Two qubits, and two modes with rotating-wave and transverse coupling

With Pauli matrices X, Y, Z and untruncated oscillators a and b, in units of a's quantum,
H = 0.5Z₁ + Z₂ + a†a + 1.5b†b + [(0.4(X₁ − X₂) − 0.4i(Y₁ − Y₂))a† + h.c.] + 0.3(X₁ + X₂)(b + b†).
Bound the ground energy E from below, by sums of squares and by constraints on the ground state's moments.

Bounds are rounded outwards (lower ones down, upper ones up). Gaps and percentages come from the printed numbers.

H is real and commutes with Z₁Z₂(−1)^(a†a + b†b). A Ritz state with up to 6 quanta gives E ≤ −1.56682512, which is S ≈ 0.0668 below the uncoupled level at −1.500. Dropping the squares A†A with A = 0.4(X₁ − X₂) − 0.4i(Y₁ − Y₂) + a and 1.5A†A with A = 0.2(X₁ + X₂) + b leaves −0.76 + 0.18Z₁ + 0.68Z₂ + 0.2X₁X₂ + 0.32Y₁Y₂, so E ≥ −1.6284, a gap of 0.92 S.

Any other squares A†A may be dropped too, if what remains acts on the qubits alone. Letting A combine a, a†, b, b† and qubit operators of the same symmetry gives −1.56765, closing 99% of that gap. Further terms in A, the best pair first, with the runners-up in brackets:
Z₁b and Z₁b†: −1.56704, 99.7% closed (in their place, the pair with Z₁Z₂b would reach about −1.56723 and that with Z₁a −1.56733).

Pruned and rounded, such a certificate is H = R + Σ Qᵢⱼvᵢ†vⱼ, with Q positive semidefinite and given by its lower triangle:
v = (X₁, iY₁, X₂, iY₂, a, b, b†),
Q = [0.272; −0.246, 0.253; 0.008, −0.004, 0.494; 0.007, 0.006, −0.488, 0.493; 0.4, −0.4, −0.4, 0.4, 1; 0.257, −0.05, 0.208, −0.096, 0, 1.47; 0.043, −0.05, 0.092, −0.096, 0, 0, 0.03].
Expanding reproduces H's terms with oscillators, here up to adjoints:
X₁a: 0.4
iY₁a: 0.4
X₂a: −0.4
iY₂a: −0.4
X₁b: 0.257 + 0.043 = 0.3
X₂b: 0.208 + 0.092 = 0.3
a†a: 1
b†b: 1.47 + 0.03 = 1.5
iY₁b: 0.05 − 0.05 = 0
iY₂b: 0.096 − 0.096 = 0
What remains is R = −1.542 + 0.008Z₁ + 0.024Z₂ − 0.016X₁X₂ − 0.012Y₁Y₂, whose lowest eigenvalue gives E ≥ −1.575. This short version closes 87% of the first gap.

Allowing every A that is linear in the oscillators is the same as minimizing ⟨H⟩ over moments of degree 2 with all ⟨A†A⟩ ≥ 0, and gives −1.566843. An eigenstate also has ⟨[H, O]⟩ = 0.
A ground state has ⟨O†[H, O]⟩ ≥ 0 as well, since O cannot lower its energy. The cases that limit the fourth moments are
O = a²: ⟨0.8(X₁a†²a − X₂a†²a) − 0.8i(Y₁a†²a − Y₂a†²a) + 2a†²a²⟩ ≤ 0.
O = ab: ⟨0.3(X₁a†b†a + X₂a†b†a) + 0.4(X₁a†b†b − X₂a†b†b) − 0.4i(Y₁a†b†b − Y₂a†b†b) + 2.5a†b†ab⟩ ≤ 0.
O = b²: ⟨0.6(X₁b†²b + X₂b†²b) + 3b†²b²⟩ ≤ 0.

In the table O runs over the products whose commutator fits the degree, and ⟨Oᵢ†[H, Oⱼ]⟩ is a positive matrix.
constraints | moments | lower bound | gap/S | time
degree 2: squares | 65 | −1.566843 | 2.7e-4 | 20 ms
and [H, O] | 65 | −1.5668322 | 1.1e-4 | 20 ms
and O†[H, O] | 65 | −1.5668322 | 1.1e-4 | 50 ms
degree 4: squares alone | 291 | −1.566843 | 2.7e-4 | 0.2 s
and O†[H, O] for O = a², ab, b² | 291 | −1.56682518 | 9.0e-7 | 0.2 s
and [H, O] | 291 | −1.56682516 | 6.0e-7 | 0.3 s
and O†[H, O] | 291 | −1.56682513* | 1.5e-7 | 1 s
*Proved, but the solver was too inaccurate to tell whether these constraints give more.
Squares of degree 4 alone gain nothing, as their quartic terms cannot cancel. The solver's residuals are bounded with the ground state's ‖aᵏψ‖ ≤ 1.6ᵏ and ‖bᵏψ‖ ≤ 0.4ᵏ, which follow from taking those powers for O. Maximizing ⟨H⟩ under the last row's constraints gives E ≤ −1.5668245 with no trial state.

With ⟨H⟩ held below the Ritz bound, the sixth row encloses these moments of the equal mixture of ground states:
moment | first row's optimum (uncertified) | proved
⟨Z₁⟩ | −0.962 | [−0.9619, −0.9618]
⟨Z₂⟩ | −0.981 | [−0.9810, −0.9809]
⟨X₁a⟩ | 0.020 | [0.0200, 0.0201]
⟨iY₁a⟩ | −0.026 | [−0.0263, −0.0262]
⟨X₂a⟩ | −0.018 | [−0.0179, −0.0178]
⟨iY₂a⟩ | 0.018 | [0.0183, 0.0184]
⟨X₁b⟩ | −0.140 | [−0.1401, −0.1400]
⟨X₂b⟩ | −0.099 | [−0.0993, −0.0992]
⟨a²⟩ | −0.033 | [−0.0330, −0.0329]